Local energies for the quantum dimer model on an open ladder of five rungs

The bonds ⟨ij⟩ are 1–2, 1–3, 2–4, 3–4, 3–5, 4–6, 5–6, 5–7, 6–8, 7–8, 7–9, 8–10, 9–10. The states are the coverings of all sites by disjoint bonds. Each way of re-pairing two dimers has amplitude −t, and adds v to the energy of the covering that allows it. Enclose the lowest eigenvalue E₀ for
  (a) t = 1; v = 5
  (b) t = 3; v = 2

Bounds are rounded outwards (lower ones down, upper ones up). Percentages come from the rounded numbers as printed.

(a) No off-diagonal element is positive, so by Perron–Frobenius some ground state is nonnegative and has every symmetry. Up to the site permutations (1 9)(2 10)(3 7)(4 8) and (1 10)(2 9)(3 8)(4 7)(5 6), the amplitudes (with their weights) are ψ₁ on [1–2 3–4 5–6 7–8 9–10] (1), ψ₂ on [1–2 3–4 5–6 7–9 8–10] (2), ψ₃ on [1–2 3–4 5–7 6–8 9–10] (2), ψ₄ on [1–2 3–5 4–6 7–9 8–10] (2), ψ₅ on [1–3 2–4 5–6 7–9 8–10] (1). The weight w counts the configurations that share an amplitude. H is symmetric for the squared norm Σ wψ², and ⟨H⟩ = Σ wψ(Hψ)/Σ wψ². On the amplitudes, H acts as
  (Hψ)₁ = 20ψ₁ − 2ψ₂ − 2ψ₃
  (Hψ)₂ = −ψ₁ + 15ψ₂ − ψ₄ − ψ₅
  (Hψ)₃ = −ψ₁ + 10ψ₃ − ψ₄
  (Hψ)₄ = −ψ₂ − ψ₃ + 10ψ₄
  (Hψ)₅ = −2ψ₂ + 10ψ₅
The row sums are 16, 12, 8, 8, 8, so E₀ ≥ 8 (Gershgorin).

For any positive ψ, the lowest level is a weighted average of the entry-by-entry ratios Hψ/ψ, as the overlap of ψ with that nonnegative ground state shows. So the least ratio is a lower bound (Barta), while ⟨H⟩ is an upper bound. ψ = (1, 1, 3, 3, 2) gives Hψ = (12, 9, 26, 26, 18), with ratios of about 12, 9, 8.67, 8.67, 9. The least gives E₀ ≥ 26/3 ≥ 8.6666, and ⟨H⟩ = (12 + 18 + 156 + 156 + 36)/(1 + 2 + 18 + 18 + 4) = 378/43 ≤ 8.7907.

ψ = (5, 5, 18, 18, 8) gives Hψ = (54, 44, 157, 157, 70), with ratios of about 10.8, 8.8, 8.72, 8.72, 8.75. The least gives E₀ ≥ 157/18 ≥ 8.7222, and ⟨H⟩ = (270 + 440 + 5652 + 5652 + 560)/(25 + 50 + 648 + 648 + 64) ≤ 8.7624.

ψ = (10, 12, 44, 45, 20) gives Hψ = (88, 105, 385, 394, 176), with ratios of about 8.8, 8.75, 8.75, 8.76, 8.8. The least gives E₀ ≥ 35/4 = 8.75, and ⟨H⟩ = (880 + 2520 + 33880 + 35460 + 3520)/(100 + 288 + 3872 + 4050 + 400) = 7626/871 ≤ 8.7555.

Hence 8.75 ≤ E₀ ≤ 8.7555, a gap of 0.44% of the trial energy's depth below the best unsymmetrized configuration (at 10). Numerically (uncertified) E₀ ≈ 8.75535, so the lower bound has 97% of the slack.

(b) Now
  (Hψ)₁ = 8ψ₁ − 6ψ₂ − 6ψ₃
  (Hψ)₂ = −3ψ₁ + 6ψ₂ − 3ψ₄ − 3ψ₅
  (Hψ)₃ = −3ψ₁ + 4ψ₃ − 3ψ₄
  (Hψ)₄ = −3ψ₂ − 3ψ₃ + 4ψ₄
  (Hψ)₅ = −6ψ₂ + 4ψ₅
The row sums are −4, −3, −2, −2, −2, so E₀ ≥ −4.

ψ = (5, 5, 4, 4, 5) gives Hψ = (−14, −12, −11, −11, −10), with ratios −2.8, −2.4, −2.75, −2.75, −2. The least gives E₀ ≥ −14/5 = −2.8, and ⟨H⟩ = (−70 − 120 − 88 − 88 − 50)/(25 + 50 + 32 + 32 + 25) = −104/41 ≤ −2.5365.

ψ = (17, 16, 14, 14, 15) gives Hψ = (−44, −42, −37, −34, −36), with ratios of about −2.59, −2.625, −2.64, −2.43, −2.4. The least gives E₀ ≥ −37/14 ≥ −2.6429, and ⟨H⟩ = (−748 − 1344 − 1036 − 952 − 540)/(289 + 512 + 392 + 392 + 225) = −462/181 ≤ −2.5524.

ψ = (87, 81, 72, 70, 74) gives Hψ = (−222, −207, −183, −179, −190), with ratios of about −2.55, −2.56, −2.54, −2.56, −2.57. The least gives E₀ ≥ −95/37 ≥ −2.5676, and ⟨H⟩ = (−19314 − 33534 − 26352 − 25060 − 14060)/(7569 + 13122 + 10368 + 9800 + 5476) = −7888/3089 ≤ −2.5535.

Hence −2.5676 ≤ E₀ ≤ −2.5535, a gap of 0.22% of the trial energy's depth below the best unsymmetrized configuration (at 4). Numerically E₀ ≈ −2.5536, so the lower bound has over 99% of the slack.